Band bottom of a body-centred tetragonal array of antidots with space group I4̄

A particle in the infinite continuum has H = −∇²/(4π²) + V. The cell is spanned by perpendicular vectors of lengths 1, 1 and 1.5, with the extra translation (1/2, 1/2, 1/2). With centres in fractional coordinates, V = 5 in balls of radius 0.16 centred at (0.1, 3/4, 0.9), (1/4, 0.1, 0.1), (1/4, 0.4, 0.6) and (0.4, 3/4, 0.4); and V = 0 elsewhere. Bound its least energy E₀.

Bounds are rounded outwards (lower ones down, upper ones up), and each term in a sum's upper bound is rounded up. Percentage widths come from the printed numbers.

The balls fill f = 8×(4π/3)×0.16³/1.5 ≈ 0.091506 of the cell. So ⟨V⟩ ≈ 0.4575, its variance is σ² ≈ 2.078, and 0 ≤ E₀ ≤ 0.458. Wave vectors are listed in the reciprocal basis, so exp(2πi G·r) is periodic for integers G = (h, j, l) with h + j + l even, and |G|² = h² + j² + (4/9)l². The ground state is periodic, and every wave but the constant has kinetic energy t = |G|² ≥ 13/9. Temple's bound is ⟨V⟩ − σ²/(13/9 − ⟨V⟩) ≥ −1.65, no better than min V. Capping all those t at 13/9 lowers H to 13/9 + V minus 13/9 times the projector on the constant. So E is a lower bound if 13/9 + V − E is positive, with harmonic mean at least 13/9. At E = 0.104 that mean is 1/(0.091506/(13/9 + 4.896) + 0.908494/(13/9 − 0.104)) ≈ 1.4447.

The Fourier coefficients are V(G) = V f F S, where F = 3(sin x − x cos x)/x³ at x = 2π|G| × radius, and S is the mean of exp(−2πi G·r) over the centres. Let w sum |V(G)|² over a set of equivalent G, so that by Parseval the w total σ². Among the first shells, it vanishes for (1, 1, 0). Off the constant, H ≥ t, so by the Schur complement any E below 13/9 with Σ w/(t − E) ≤ ⟨V⟩ − E is a lower bound. Try E = −0.043, with F and w calculated from unrounded values:

G | count | t | x | F | S | w | w/(t + 0.043) ≤
(1, 0, 1) | 8 | 13/9 | 1.21 | 0.861 | 0.327 + 0.238i | 0.20334 | 0.1368
(0, 0, 2) | 2 | 16/9 | 1.34 | 0.831 | 0.309 | 0.0276 | 0.0152
(1, 1, 2) | 8 | 34/9 | 1.95 | 0.667 | 0.559i | 0.2326 | 0.0609
(2, 0, 0) | 4 | 4 | 2.01 | 0.650 | −0.345 | 0.0422 | 0.0105
(1, 0, 3) | 8 | 5 | 2.25 | 0.578 | −0.125 + 0.385i | 0.0915 | 0.0182
(2, 1, 1) | 8 | 49/9 | 2.35 | 0.548 | 0.057 + 0.517i | 0.1360 | 0.0248
(1, 2, 1) | 8 | 49/9 | 2.35 | 0.548 | −0.712 + 0.042i | 0.2554 | 0.0466

The remaining 1.0894, or 52% of σ², has t ≥ 52/9 and adds at most 0.1872. The total, 0.5002, is under ⟨V⟩ − E ≥ 0.5005, so E₀ ≥ −0.043, which is worse than 0.104, and even than min V.

Now keep all waves below t = Λ, and write [g] for a function's matrix in them. Schur's bound subtracts ([V²] − [V]²)/(Λ − E) from [V]. Capping the kinetic energy at Λ replaces [V] by [1/(Λ + V − E)]⁻¹ − Λ + E, since a positive g is at least [1/g]⁻¹. Either way, E is a lower bound if t plus that matrix has no eigenvalue below E.

waves | Λ | Ritz (upper) | Schur | capped | width/(⟨V⟩ − E₀) | time
1 | 13/9 | 0.46 | −0.58 | 0.10 | 164% | 5 ms
15 | 34/9 | 0.33 | −0.03 | 0.18 | 68% | 6 ms
59 | 64/9 | 0.250 | 0.201 | 0.215 | 16% | 14 ms
153 | 121/9 | 0.241 | 0.223 | 0.227 | 6.4% | 71 ms
379 | 229/9 | 0.2403 | 0.2317 | 0.2327 | 3.5% | 0.7 s
975 | 421/9 | 0.2380 | 0.2352 | 0.2353 | 1.2% | 12 s

So 0.2353 ≤ E₀ ≤ 0.2380. The table's percentages take ⟨V⟩ − E₀ as 0.2195. From 153 waves on, the width falls about as Λ^−1.3. The Ritz state has kinetic energy 0.12, and 2.4% of its weight in the balls, which fill 9.2%.

Second-order perturbation theory has Σw/t ≈ 0.1408 + 0.0155 + 0.0616 + 0.0106 + 0.0183 + 0.0250 + 0.0469, plus at most 0.1886. Its energy, in [−0.050, 0.139], is provably too low.

At other strengths:

V scaled by | ⟨V⟩ | capped, one wave | E₀ from 379 waves
−1 | −0.458 | −3.733 | [−1.332, −1.279]
0.25 | 0.114 | 0.062 | [0.0928, 0.0937]
1 | 0.458 | 0.104 | [0.2327, 0.2403]
4 | 1.830 | 0.123 | [0.370, 0.404]